Closed-walk bounds for the Γ-matrix Kitaev model on the line graph of the martini lattice, K = (3, 2, 2)

Spins 3/2, each with five anticommuting Hermitian matrices Γ that square to 1, sit on the infinite line graph of the martini lattice (a site on each of its bonds, with two sites joined if those bonds meet). Its 2D cell has six sites (A1 to A3, B1 to B3), and A2(1,−1) is A2 shifted by (1,−1) cells. Each cell's twelve bonds form three symmetry classes:
class 1, K₁ = 3: A1–B1, A1–B2, A2–B1, A2–B3, A3–B2, A3–B3 (making hexagons)
class 2, K₂ = 2: B1–B2, B1–B3, B2–B3 (making triangles)
class 3, K₃ = 2: A1–A2(1,−1), A1–A3(0,−1), A2–A3(−1,0) (making triangles)
A site uses a different Γ for each of its bonds in H = Σ K ΓᵢΓⱼ. Bound the ground-state energy per site, e, without assuming a flux sector.

Bounds are rounded outwards (lower ones down, upper ones up), and a tiny safety margin can shift even round values. Gaps come from the printed bounds.

Kitaev's mapping turns H into free Majorana fermions with conserved bond signs uᵢⱼ = −uⱼᵢ = ±1. For the best signs, e = −⟨|ε|⟩/2, averaged over the eigenvalues ε of Mᵢⱼ = iKuᵢⱼ. Row sums show |ε| ≤ 10. The moments μₙ = ⟨εⁿ⟩ count closed walks, and odd loops cancel against their reverses. Let w₁, w₂ be the mean product of iu around these loops, from −1 (π flux) to 1:
w₁: A1–B1–B3–B2, three squares a cell
w₂: A1–B1–A2–B3–A3–B2, one hexagon a cell
With ΣK² = 26 at A1 and 26 at B1,
  μ₂ = 26
  μ₄ = 1158 + 144w₁
  μ₆ = 59688 + 15984w₁ + 1458w₂
  μ₈ = 3305286 + 1327968w₁ + 174960w₂ + 20736v
where −1 ≤ v ≤ 1 averages the three further loops a cell that 8 steps can trace.

Cauchy–Schwarz gives e ≥ −√μ₂/2 ≥ −2.5496. An even polynomial that touches t = |ε| from above at 3 and 7 uses more:
  53361 + 9223t² − 137t⁴ + t⁶ − 42000t = (t − 3)²(t − 7)²(121 + 20t + t²) ≥ 0.
Averaging gives 42000⟨|ε|⟩ ≤ 194201 − 3744w₁ + 1458w₂, which is at most 199403, at w₁ = −1 and w₂ = 1. So e ≥ −199403/84000 > −2.3739.

For a trial sector, take u = 1 along each bond as listed, but −1 on B1–B3, repeated in every cell. Then w₁ = −1 and w₂ = 1, and this sector has μ₄ = 1014 and μ₆ = 45162. Hölder's inequality gives e ≤ −√(μ₂³/μ₄)/2 ≤ −2.0816, and polynomials under |ε| of degree 8, 12 and 60 give −2.2216, −2.2695 and −2.3230. An uncertified band sum is −2.3234.

Any even polynomial above |ε| on [0, 10] bounds e from below once every loop is given its worst flux. A linear program picks one of each degree, and Sturm's theorem checks it. The last two columns describe the uncertified optimum, and like the gap they use the loop relations.
degree | loop types | e ≥ | with loop relations | relative gap to −2.3230 | touches at t | w₁, w₂
2 | 0 | −2.5496 | −2.5496 | 9.8% | 5.1 | –
4 | 1 | −2.4709 | −2.4709 | 6.4% | 4.6, 10.0 | −1
6 | 2 | −2.3729 | −2.3729 | 2.1% | 3.1, 6.8 | −1, 1
8 | 3 | −2.3661 | −2.3605 | 1.6% | 2.8, 6.6, 10.0 | −1, 1
10 | 7 | −2.3501 | −2.3356 | 0.54% | 2.0, 5.5, 7.4 | −1, 1
12 | 58 | −2.3501 | −2.3330 | 0.43% | 1.9, 5.3, 7.3, 10.0 | −1, 1
14 | 281 | −2.3501 | −2.3285 | 0.24% | 1.8, 4.8, 6.5, 7.7 | −1, 1
The 7473 loop relations at degree 14 are among the linear inequalities that follow when two loops' signs fix that of a third.

The best lower bound is the table's entry for degree 14 with loop relations, from a separate polynomial that isn't printed. So −2.3285 ≤ e ≤ −2.3230. At degree 14 with the loop relations, w₁ ≥ −0.86 would force e ≥ −2.3228, so over 93% of those squares have π flux; and w₂ ≤ 0.86 would force e ≥ −2.3225, so over 93% of those hexagons have zero flux.